A Bose mixture of 6 + 2 particles with masses 1 and 5

In the 3D continuum (ħ = 1), 6 bosons A of mass 1 and 2 bosons B of mass 5 attract through −g/r, with g = 2 for AA, 1 for BB and 1 for AB. Bound the lowest energy E at zero total momentum.

Final and intermediate bounds are rounded outwards (lower ones down, upper ones up). Gaps come from the printed bounds.

1. Sharing the kinetic energy. Give like pairs k = (pᵢ − pⱼ)/2, and unlike ones, with i in A, k = xpᵢ − ypⱼ, where x + y = 1. Each k is conjugate to its pair's separation, so if the kinetic energy is Σ ak², H is a sum of hydrogen atoms, each at least −g²/(4a). Let S and S′ be each species' sum of p², and ±Q its total momentum. Then Σ k² is (6S − Q²)/4 over AA, (2S′ − Q²)/4 over BB, and 2x²S + 6y²S′ + 2xyQ² over AB. Matching the kinetic energy fixes the three a. The best x below comes from a scan.
x = 5/6: (1/8)(6S − Q²)/4 + (1/8)(2S′ − Q²)/4 + 0.225(25S/18 + S′/6 + 5Q²/18) = S/2 + S′/10,
so E ≥ −(15·2²/(1/8) + 1²/(1/8) + 12·1²/0.225)/4 = −406/3 ≥ −135.4.
x = 0.71: (7041/31205)(6S − Q²)/4 + (239/6241)(2S′ − Q²)/4 + (1000/6241)(1.0082S + 0.5046S′ + 0.4118Q²) = S/2 + S′/10,
so E ≥ −(15·2²/(7041/31205) + 1²/(239/6241) + 12·1²/(1000/6241))/4 ≥ −91.8.

2. Local energy. For ψ > 0, E is at least the least Hψ/ψ (Barta). Take a product of e^(−cr) over pairs, with c = μg and μ the reduced mass. Every 1/r cancels, each pair leaves −c²/(2μ), and each angle leaves −w cos θ, with w the product of the corner's two c over its mass. Maximize each triangle's three angles together. With unit vectors eᵢ along the opposite sides, taken round the triangle, Σ wᵢ cos θᵢ = w₁w₂w₃(Σ 1/wᵢ² − |Σ eᵢ/wᵢ|²)/2. Drop the square, unless one 1/w outweighs the other two: then the maximum is on a line, the two larger w less the smallest. Here c = 1 for AA, 5/2 for BB and 5/6 for AB, and the pairs leave −15 − 5/4 − 12·(5/12) = −85/4.
20 triangles AAA: w = 1, 1, 1 give at most 3·1/2 = 1.5
30 triangles AAB: w = 5/6, 5/6, 5/36 give at most 5/6 + 5/6 − 5/36 ≤ 1.528
Six triangles ABB: w = 25/36, 5/12, 5/12 give at most ((25/36)·(5/12)/(5/12) + (25/36)·(5/12)/(5/12) + (5/12)·(5/12)/(25/36))/2 ≤ 0.8195
So E ≥ −85/4 − 20·1.5 − 30·1.528 − 6·0.8195 ≥ −102.1.

3. Product states. Any state bounds E from above, by −V²/(4T) after the best dilation, where V is its attraction and T its kinetic energy less the centre of mass's. N particles of mass m add N(1/m − 1/16)⟨p²⟩/2 to T. Clouds from e^(−ar) and e^(−br) have ⟨1/r₁₂⟩ = ab(a² + 3ab + b²)/(a + b)³, which is 5a/8 at a = b. For e^(−ar²/2) and e^(−br²/2) it's 2√(ab/(π(a + b))). T is 45/16 of an A's ⟨p²⟩ plus 0.1375 of a B's.
With A in e^(−5r) and B in e^(−9r), T = (45/16)·25 + 0.1375·81 = 81.45 and V = 30·5·5/8 + 5·9/8 + 12·5·9·(5² + 3·5·9 + 9²)/14³ ≥ 146.80. So E ≤ −146.80²/(4·81.45) ≤ −66.1.
With A in e^(−3r²/2) and B in e^(−4r²), T = 1.5·((45/16)·3 + 0.1375·8) = 14.30625 and V = (2/√π)(30·√(3/2) + √4 + 12·√(24/11)) ≥ 63.716. So E ≤ −63.716²/(4·14.30625) ≤ −70.9.

Result: −91.8 ≤ E ≤ −70.9. Relative to the trial state's total binding, 70.9, the gaps are 91.0% (shared kinetic energy at x = 5/6), 29.5% (shared kinetic energy at x = 0.71) and 44.0% (local energy). Alone, each species' energy is at least −N²(N − 1)mg²/16 (Hall–Post), or −45 − 5/4 in all, so mixing gains at least 24.6.

Second case. 6 bosons A of mass 1 and 2 bosons B of mass 5 attract through −g/r, with g = 1 for AA, 1 for BB and 4 for AB.

1. Sharing the kinetic energy.
x = 5/6: (1/8)(6S − Q²)/4 + (1/8)(2S′ − Q²)/4 + 0.225(25S/18 + S′/6 + 5Q²/18) = S/2 + S′/10,
so E ≥ −(15·1²/(1/8) + 1²/(1/8) + 12·4²/0.225)/4 = −736/3 ≥ −245.4.
x = 0.86: (237/2560)(6S − Q²)/4 + (73/512)(2S′ − Q²)/4 + (125/512)(1.4792S + 0.1176S′ + 0.2408Q²) = S/2 + S′/10,
so E ≥ −(15·1²/(237/2560) + 1²/(73/512) + 12·4²/(125/512))/4 ≥ −238.9.

2. Local energy. Here c = 1/2 for AA, 5/2 for BB and 10/3 for AB, and the pairs leave −15·(1/4) − 5/4 − 12·(20/3) = −85.
20 triangles AAA: w = 1/4, 1/4, 1/4 give at most 3·(1/4)/2 = 0.375
30 triangles AAB: w = 5/3, 5/3, 20/9 give at most ((20/9)·(5/3)/(5/3) + (20/9)·(5/3)/(5/3) + (5/3)·(5/3)/(20/9))/2 ≤ 2.848
Six triangles ABB: w = 100/9, 5/3, 5/3 give at most ((100/9)·(5/3)/(5/3) + (100/9)·(5/3)/(5/3) + (5/3)·(5/3)/(100/9))/2 ≤ 11.24
So E ≥ −85 − 20·0.375 − 30·2.848 − 6·11.24 ≥ −245.4.

3. Product states. T is 45/16 of an A's ⟨p²⟩ plus 0.1375 of a B's.
With A in e^(−3r) and B in e^(−7r), T = (45/16)·9 + 0.1375·49 = 32.05 and V = 15·5·3/8 + 5·7/8 + 48·3·7·(3² + 3·3·7 + 7²)/10³ ≥ 154.46. So E ≤ −154.46²/(4·32.05) ≤ −186.0.
With A in e^(−3r²/2) and B in e^(−13r²/2), T = 1.5·((45/16)·3 + 0.1375·13) = 15.3375 and V = (2/√π)(15·√(3/2) + √(13/2) + 48·√(39/16)) ≥ 108.16. So E ≤ −108.16²/(4·15.3375) ≤ −190.6.

Result: −238.9 ≤ E ≤ −190.6. Relative to the trial state's total binding, 190.6, the gaps are 28.8% (shared kinetic energy at x = 5/6), 25.3% (shared kinetic energy at x = 0.86) and 28.8% (local energy). Alone, each species' energy is at least −N²(N − 1)mg²/16 (Hall–Post), or −45/4 − 5/4 in all, so mixing gains at least 178.1.

Third case. 6 bosons A of mass 1 and 2 bosons B of mass 5 attract through −g/r, with g = 4 for AA, 1 for BB and 2 for AB.

1. Sharing the kinetic energy.
x = 5/6: (1/8)(6S − Q²)/4 + (1/8)(2S′ − Q²)/4 + 0.225(25S/18 + S′/6 + 5Q²/18) = S/2 + S′/10,
so E ≥ −(15·4²/(1/8) + 1²/(1/8) + 12·2²/0.225)/4 = −1606/3 ≥ −535.4.
x = 0.69: (2587/10935)(6S − Q²)/4 + (53/2187)(2S′ − Q²)/4 + (1000/6561)(0.9522S + 0.5766S′ + 0.4278Q²) = S/2 + S′/10,
so E ≥ −(15·4²/(2587/10935) + 1²/(53/2187) + 12·2²/(1000/6561))/4 ≥ −342.7.

2. Local energy. Here c = 2 for AA, 5/2 for BB and 5/3 for AB, and the pairs leave −15·4 − 5/4 − 12·(5/3) = −325/4.
20 triangles AAA: w = 4, 4, 4 give at most 3·4/2 = 6
30 triangles AAB: w = 10/3, 10/3, 5/9 give at most 10/3 + 10/3 − 5/9 ≤ 6.112
Six triangles ABB: w = 25/9, 5/6, 5/6 give at most ((25/9)·(5/6)/(5/6) + (25/9)·(5/6)/(5/6) + (5/6)·(5/6)/(25/9))/2 ≤ 2.903
So E ≥ −325/4 − 20·6 − 30·6.112 − 6·2.903 ≥ −402.1.

3. Product states. T is 45/16 of an A's ⟨p²⟩ plus 0.1375 of a B's.
With A in e^(−3r) and B in e^(−5r), T = (45/16)·9 + 0.1375·25 = 115/4 and V = 60·5·3/8 + 5·5/8 + 24·3·5·(3² + 3·3·5 + 5²)/8³ ≥ 171.17. So E ≤ −171.17²/(4·(115/4)) ≤ −254.7.
With A in e^(−r²) and B in e^(−5r²/2), T = 1.5·((45/16)·2 + 0.1375·5) = 303/32 and V = (2/√π)(60·√1 + √(5/2) + 24·√(10/7)) ≥ 101.85. So E ≤ −101.85²/(4·(303/32)) ≤ −273.8.

Result: −342.7 ≤ E ≤ −273.8. Relative to the trial state's total binding, 273.8, the gaps are 95.5% (shared kinetic energy at x = 5/6), 25.2% (shared kinetic energy at x = 0.69) and 46.9% (local energy). Alone, each species' energy is at least −N²(N − 1)mg²/16 (Hall–Post), or −180 − 5/4 in all, so mixing gains at least 92.5.